Weighted clusters for the transverse-field Ising ferromagnet on the line graph of the NbO net, J = (−1, −0.4), h = 3

Spins 1/2 with Pauli matrices X, Y, Z sit on the infinite line graph of the NbO net (a site on each of its bonds, with two sites joined if those bonds meet). Its 3D cell has six sites (A1 to A6), and A4(−1,−1,−1) is A4 shifted by (−1,−1,−1) cells. Each cell's 18 bonds form two symmetry classes:
class 1, J₁ = −1: A1–A2, A1–A3, A1–A4, A1–A5, A2–A4(−1,−1,−1), A2–A5(0,−1,0), A2–A6(−1,−1,0), A3–A4(−1,0,0), A3–A5(0,0,1), A3–A6(−1,−1,0), A4–A6, A5–A6 (making a connected net)
class 2, J₂ = −0.4: A1–A6, A1–A6(−1,−1,0), A2–A3, A2–A3(0,−1,−1), A4–A5, A4–A5(1,0,1) (making chains)
H = Σ J ZᵢZⱼ − h Σ Xᵢ counts each bond once, with h = 3. Bound the ground-state energy per site, e.

Bounds are rounded outwards (lower ones down, upper ones up), and a tiny safety margin can shift even round values. Unless stated otherwise, gaps and percentages come from the printed numbers.

Let z₁, z₂ be the means of ⟨ZZ⟩ over each class and x that of ⟨X⟩ over the sites. Then e = −2z₁ − 0.4 z₂ − 3x. A site's X term anticommutes with its half of its bonds, of norm 2.4. Their squares add, so e ≥ −√(3² + 2.4²) ≥ −3.8419.

Any state bounds e from above. These repeat a unit along the given cell vectors, perhaps with commuting or disjoint gates on top, so that interval arithmetic can evaluate them on the infinite lattice.
optimized unit | repeated by | e ≤
six unentangled spins | (1,0,0) (0,1,0) (0,0,1) | −3.3375 + 10⁻⁶
six spins with 18 commuting gates exp(−iθSᶻSᶻ), one a bond, in local axes | (1,0,0) (0,1,0) (0,0,1) | −3.3606
two 12-site clusters | (1,2,1) (1,0,1) (1,0,−1) | −3.3517
one 12-site cluster joined by three 4-site gates | (1,1,0) (1,0,1) (0,1,1) | −3.3626

For Anderson's cluster bound, spread one cell's total couplings, −12 for z₁, −2.4 for z₂ and −18 for x, over the matching terms in a cluster, to make an operator W. Averaged over its symmetry copies, ⟨W⟩ = 6e in the ground state, so e ≥ λ/6 for its lowest eigenvalue λ. The weights can be tuned, and other terms added with weights that cancel over equivalent places, since neither changes that average. These are six of 49 clusters tried with tuned weights, each the best trade-off of bound and simplicity in its size range, except III, picked as a weaker contrast:
I, A1 with four of its six neighbours: A1, A4, A5, A6, A2
II, A1 with its six neighbours: A1, A6, A6(−1,−1,0), A2, A3, A4, A5
III, a tetrahedron with four of its twelve neighbours: A1, A4, A5, A6, A1(1,1,0), A4(−1,0,−1), A5(1,0,1), A6(−1,−1,0)
IV, a triangle with four of its ten neighbours and two further sites: A1, A5, A6, A4, A4(−1,0,−1), A2(0,1,0), A3(0,0,−1), A3(1,0,0), A2(1,1,1)
V, A1 with its six neighbours and four further sites: A1, A6, A6(−1,−1,0), A2, A3, A4, A5, A2(1,1,0), A3(1,1,0), A4(−1,−1,0), A5(−1,−1,0)
VI, a class-2 bond with its eight neighbours and four further sites: A1, A6, A4, A5, A1(1,1,0), A6(−1,−1,0), A2, A3, A2(1,1,0), A3(1,1,0), A2(0,1,0), A3(1,0,0), A3(0,0,−1), A2(1,1,1)

The table has certified lower bounds on e, with the number of free weights in brackets. The gap is from a row's best bound to the best trial state's energy, relative to that energy's magnitude, 3.3626.
cluster | sites | bonds by class | equal weights | tuned weights | added pair terms | added three-site terms | gap | seconds
I | 5 | 5+2 | −3.5589 | −3.4811 (6) | −3.4804 (12) | −3.4802 (26) | 3.5% | 0.1
II | 7 | 8+4 | −3.4910 | −3.4238 (4) | −3.4227 (8) | −3.4227 (20) | 1.8% | 0.3
III | 8 | 4+6 | −3.9545 | −3.4605 (2) | −3.4345 (4) | −3.4345 (6) | 2.1% | 0.3
IV | 9 | 10+5 | −3.5043 | −3.4042 (13) | −3.3985 (38) | −3.3984 (168) | 1.1% | 43
V | 11 | 12+6 | −3.5144 | −3.3950 (7) | −3.3871 (21) | −3.3868 (99) | 0.72% | 45
VI | 14 | 16+8 | −3.5049 | −3.3804 (11) | −3.3750 (40) | not run | 0.37% | 65
On VI, tuned weights close 87% of the gap from −3.5049 and added pair terms 3.8%. The 7 sites of II beat the 8 of III by 0.0118.

Number the sites of V from 1 to 11. Each row's terms share its weight evenly.
for | terms | equal weight | mean in a ground state of that W | tuned weight
z₁ | 1–4, 1–5, 1–6, 1–7 | −4 | 0.619 | −6.8
z₁ | 2–6, 2–7, 3–4, 3–5 | −4 | 0.591 | −2.7
z₁ | 2–8, 2–9, 3–10, 3–11 | −4 | 0.450 | −2.5
z₂ | 1–2, 1–3 | −0.8 | 0.627 | −3
z₂ | 4–5, 6–7 | −0.8 | 0.535 | 0.3
z₂ | 8–9, 10–11 | −0.8 | 0.315 | 0.3
x | 1 | −18/11 | 0.536 | −6.7
x | 2, 3 | −36/11 | 0.621 | −5.4
x | 4, 5, 6, 7 | −72/11 | 0.710 | −5.1
x | 8, 9, 10, 11 | −72/11 | 0.873 | −0.8
Equal weights let x be 0.536 on site 1 but 0.873 on the equivalent site 8. Tuning gives these two terms the weights −6.7 and −0.20, and both means become 0.718 in a mixture of the tuned W's lowest states. With these rounded weights, interval Cholesky factorization proves W ≥ −20.3702, so e ≥ −3.3951. The table's −3.3950 comes from a separate certificate, with the weights tuned to seven decimals.

That optimum still tells apart operators that the lattice makes equivalent. Added terms equalize the sets (a) and (b) in turn, each the best of up to four tried, using three of the 14 further free weights.
set | added terms | mean just before its turn | weight
(a) | Y₁Y₂, Y₁Y₃ | −0.074 | −1.48
(a) | Y₄Y₅, Y₆Y₇ | −0.040 | 1.17
(a) | Y₈Y₉, Y₁₀Y₁₁ | −0.036 | 0.31
(b) | Z₁Z₈, Z₁Z₉, Z₁Z₁₀, Z₁Z₁₁ | 0.475 | −1.13
(b) | Z₂Z₄, Z₂Z₅, Z₃Z₆, Z₃Z₇ | 0.488 | 1.13
The ten earlier weights are now −8.77, −1.49, −1.74, −5.57, 2.41, 0.76, −10.49, −4.84, −2.18, −0.49. With this rounding, W ≥ −20.3330, so e ≥ −3.3889, a gain of 0.0062. With unrounded weights, the two steps bring 80% and 20% of the gain. The table's −3.3871 comes from a separate certificate, with all 21 free weights tuned to seven decimals.

The best lower bound is the table's entry for VI with added pair terms, whose certificate isn't printed. So −3.3750 ≤ e ≤ −3.3626, which is 0.0251 to 0.0375 below the unentangled state's −3.3375. Quantum Monte Carlo on 1296 sites at temperature 1/10 gives an uncertified −3.3638 ± 0.0007.
uncertified mean | optimum of cluster VI | best trial state | difference × coefficient in e
z₁ | 0.5430 | 0.5770 | −0.0680
z₂ | 0.5236 | 0.5625 | −0.0156
x | 0.6931 | 0.6612 | 0.0957
The last column adds up to 0.0121, which differs from cluster VI's gap of 0.0124 as its optimum's means are only approximate.

Retuning cluster V, without added terms, at other values of h gives these bounds, beside its uncertified means:
h | e ≥ | z₁ | z₂ | x
0 | −2.4001 | 1.00 | 1.00 | 0.00
1 | −2.5046 | 0.96 | 0.96 | 0.21
2 | −2.8243 | 0.82 | 0.81 | 0.43
4 | −4.2223 | 0.26 | 0.22 | 0.90
5 | −5.1549 | 0.17 | 0.13 | 0.95
7 | −7.0977 | 0.10 | 0.06 | 0.98
Used as a trial state at another h, the original ground state has energy e + (−x)(h − 3), which can't be below that row's bound. Since e ≤ −3.3626, h = 4 gives x ≤ (−4.2223 + 3.3626)/(−1) ≤ 0.860 and h = 2 gives x ≥ (−2.8243 + 3.3626)/1 ≥ 0.538.